The transverse-field Ising model on a 10-site fragment of the face-centred cubic lattice, at Γ = 1

With Pauli matrices on 10 sites, H = C − Γ Σ Xᵢ and C = Σ J ZᵢZⱼ over 19 bonds:
J = 2 on 2–3, 2–7, 3–4, 5–9, 5–10, 7–8, 9–10
J = 1 on 1–2, 2–6, 4–10, 8–9
J = −1 on 1–6, 1–7, 2–8, 3–8, 3–9, 4–5, 4–9, 6–7
Bound the lowest energy E₀.

Bounds are rounded outwards (lower ones down, upper ones up), and the values g(b) are rounded down before they are summed. Errors come from the printed bounds.

C is least, −18, in 2 configurations, such as {2,4,5,8} down, which frustrates 3–8, 4–9, 9–10. So −18 − 10×1 = −28 ≤ E₀ ≤ −18. Give each site half of its bonds' energy, of size at most ½Σ|J|. Xᵢ anticommutes with that, so E₀ ≥ −2×√(1² + 1.5²) − 4×√(1² + 2.5²) − 2×√(1² + 3²) − 2×√(1² + 3.5²) ≥ −27.981. That ignores frustration. Sharing out only 0.35C, and bounding the rest by C's minimum, E₀ ≥ −0.65×18 − 2×√(1² + 0.525²) − 4×√(1² + 0.875²) − 2×√(1² + 1.05²) − 2×√(1² + 1.225²) ≥ −25.337.

No off-diagonal element is positive, so E₀ ≥ min Hψ/ψ over configurations, for any ψ > 0 (Barta). Take ψ = r^(C/2) with r = 0.74. If flipping site i raises C by 2bᵢ, then Hψ/ψ = Σ g(bᵢ) with g(b) = −b/2 − 0.74ᵇ, which is at least −3.622 at b = 7, −3.165 at 6, −2.722 at 5, −2.3 at 4, −1.906 at 3, −1.548 at 2, −1.24 at 1, −1 at 0, −0.852 at −1, −0.827 at −2, −0.968 at −3, −1.335 at −4, −2.007 at −5, −3.09 at −6, −4.73 at −7. The worst configuration at 8 of the 19 values of C:
C | configurations | down spins of the worst | Hψ/ψ
−18 | 2 | {2,4,5,8} | g(7) + g(6) + g(5) + g(4) + 4g(3) + 2g(1) ≥ −21.913
−16 | 8 | {2,4,5,8,9} | g(7) + g(6) + 2g(5) + 2g(3) + g(2) + 2g(1) + g(−1) ≥ −20.923
−14 | 12 | {1,3,4,6,7,9} | 2g(7) + g(6) + 3g(3) + g(1) + g(0) + 2g(−1) ≥ −20.071
−6 | 84 | {1,3,6,7} | g(7) + g(6) + 3g(3) + g(2) + g(1) + g(−3) + 2g(−5) ≥ −20.275
0 | 144 | {1,3,4,6,7} | g(7) + g(6) + 2g(3) + g(1) + g(−2) + 2g(−3) + g(−5) + g(−7) ≥ −21.339
6 | 80 | {1,3,4,7} | g(5) + g(4) + 2g(1) + g(−2) + 3g(−3) + g(−5) + g(−7) ≥ −17.97
14 | 12 | {1,2,3,4,6,7} | g(2) + 2g(1) + g(−1) + 2g(−3) + g(−5) + g(−6) + 2g(−7) ≥ −21.373
18 | 2 | {1,2,3,4,6} | 2g(−1) + g(−2) + 3g(−3) + 2g(−5) + g(−6) + g(−7) ≥ −17.269
The other 11 values of C give at least −20.37, so Barta's bound is E₀ ≥ −21.913.

The eigenvector certifies −19.95001 ≤ E₀ ≤ −19.95000. It has mean X ≈ 0.38, and weight ≈ 0.57 on the 2 minima of C. Optimized Barta and Rayleigh bounds, with sizes counted after symmetry, and errors from that upper end relative to the 1.95 that it gains below −18:
  log ψ ∝ C (1 parameter): −21.881 (99.0%) and −19.322 (32%)
  a weight per bond (17 parameters): −20.340 (20%) and −19.666 (15%)
  + ZᵢZⱼ at distance 2 (28 parameters): −20.129 (9.2%) and −19.860 (4.6%)
  + all ZᵢZⱼ (37 parameters, 0.1 s): −20.091 (7.2%) and −19.895 (2.8%)
  + any function of each bᵢ (58 parameters, 0.4 s): −20.005 (2.8%) and −19.934 (0.82%)
Minimizing ⟨H⟩ subject only to ⟨O†O⟩ ≥ 0 needs no enumeration. It gives −20.883 (48%; 120 moments) with O spanned by 1 and single Paulis, −20.540 (30%; 324 moments) with bond ZZ too and −19.963 (0.67%; 2337 moments, 3 s) with all bond strings.

The two simple lower bounds at other fields, each retuned, with wC shared out among the sites and the rest bounded by C's minimum:
Γ | w | anticommutation ≥ | r | Barta ≥ | E₀ ≤
0.25 | 0.1 | −19.84 | 0.591 | −18.57 | −18.12
3 | 1 | −40.04 | 0.8658 | −36.49 | −33.51
10 | 1 | −103.53 | 0.9527 | −102.35 | −101.00